Spectral gap of a quantum graph with nine vertices and eleven wires

The wires are AD, BE of length 1; AB, DF of length 2; AC, BF, CH of length 3; AF, CE, DG, EI of length 4. The Hamiltonian is −d²/dx², with ψ continuous and outgoing slopes that add up to zero at each vertex, so λ₁ = 0. Bound the gap λ₂. Then enclose the next levels.

Bounds are rounded outwards (lower ones down, upper ones up). Percentages and ratios come from the printed bounds.

Cutting CH, DG or EI disconnects the graph, so rearrangement compares it only with an interval of the same length 31 (Nicaise): λ₂ ≥ π²/961 ≥ 0.0102.

From above, take ψ linear on each wire, with A = 2, B = −1, C = −5, D = 5, E = −4, F = 4, G = 12, H = −7, I = −9.

wire | ℓ | ∫ψ′² | ∫ψ | ∫ψ²
AB | 2 | 9/2 | 1 | 2
AC | 3 | 49/3 | −9/2 | 19
AD | 1 | 9 | 7/2 | 13
AF | 4 | 1 | 12 | 112/3
BE | 1 | 9 | −5/2 | 7
BF | 3 | 25/3 | 9/2 | 13
CE | 4 | 1/4 | −18 | 244/3
CH | 3 | 4/3 | −18 | 109
DF | 2 | 1/2 | 9 | 122/3
DG | 4 | 49/4 | 34 | 916/3
EI | 4 | 25/4 | −26 | 532/3
all | 31 | 275/4 | −5 | 805

With its mean removed, λ₂ ≤ (275/4)/(805 − (−5)²/31) = 1705/19944 ≤ 0.08549.

On all such functions, ∫ψ′² − 0.084∫ψ² has the diagonal (1.803, 1.665, 0.6367, 1.554, 1.248, 0.8313, 0.138, 0.2493, 0.138) and the off-diagonals −1.014 for ℓ = 1, −0.528 for ℓ = 2, −0.3753 for ℓ = 3 and −0.306 for ℓ = 4. Of its pivots 1.80, 1.51, 0.551, 0.827, 0.149, −3.91, 0.147, 0.043, 0.010, one is negative, so these functions' gap exceeds 0.084. The rest of a general ψ vanishes at the vertices, adds its energy without a cross term, and costs at least π²/16. By Cauchy–Schwarz, 1/λ₂ ≤ 1/0.084 + 16/π², so λ₂ ≥ 0.07393. Dividing the wires into equal elements, the same two arguments give:

length | nodes | lower | upper | width/upper | time
1 | 29 | 0.07746 | 0.07808 | 0.79% | 2 ms
1/2 | 60 | 0.07754 | 0.07770 | 0.21% | 5 ms
1/4 | 122 | 0.077566 | 0.077605 | 0.050% | 20 ms
1/8 | 246 | 0.0775711 | 0.0775808 | 0.013% | 40 ms

On a wire of length ℓ, a solution of energy k² is fixed by its end values, which allows an exact count. The number of levels below k² is Σ⌊kℓ/π⌋ plus the number of negative Gaussian pivots of the vertex matrix with diagonal Σ cot kℓ and off-diagonals −1/sin kℓ.

Here every kℓ is below π, so only the pivots count.

k | pivots, A to I | count
0.27851 | 6.50, 5.46, 1.99, 3.01, 0.561, −13.1, 0.527, 0.157, 0.00020 | 1
0.27852 | 6.50, 5.46, 1.99, 3.01, 0.561, −13.1, 0.527, 0.157, −2.0×10⁻⁵ | 2

The count alone gives 0.0775678 ≤ λ₂ ≤ 0.0775734, and its lower bound is 7.6 times the first one. The elements' best lower bound is sharper, so in all 0.0775711 ≤ λ₂ ≤ 0.0775734.

The same count encloses the next levels, here beside Friedlander's lower bound (nπ/62)² and the levels ((n − 1)π/31)² of an interval, which are no bound in general.

n | Friedlander | interval | lower | upper
3 | 0.0231 | 0.0411 | 0.1023 | 0.1024
4 | 0.0410 | 0.0924 | 0.1661 | 0.1662
5 | 0.0641 | 0.164 | 0.3381 | 0.3382
6 | 0.0924 | 0.257 | 0.4584 | 0.4585
7 | 0.125 | 0.370 | 0.6064 | 0.6065
8 | 0.164 | 0.503 | 0.7229 | 0.7230
9 | 0.207 | 0.657 | 0.7939 | 0.7940
10 | 0.256 | 0.832 | 1.138 | 1.139
11 | 0.310 | 1.03 | 1.424 | 1.425
12 | 0.369 | 1.24 | 1.644 | 1.645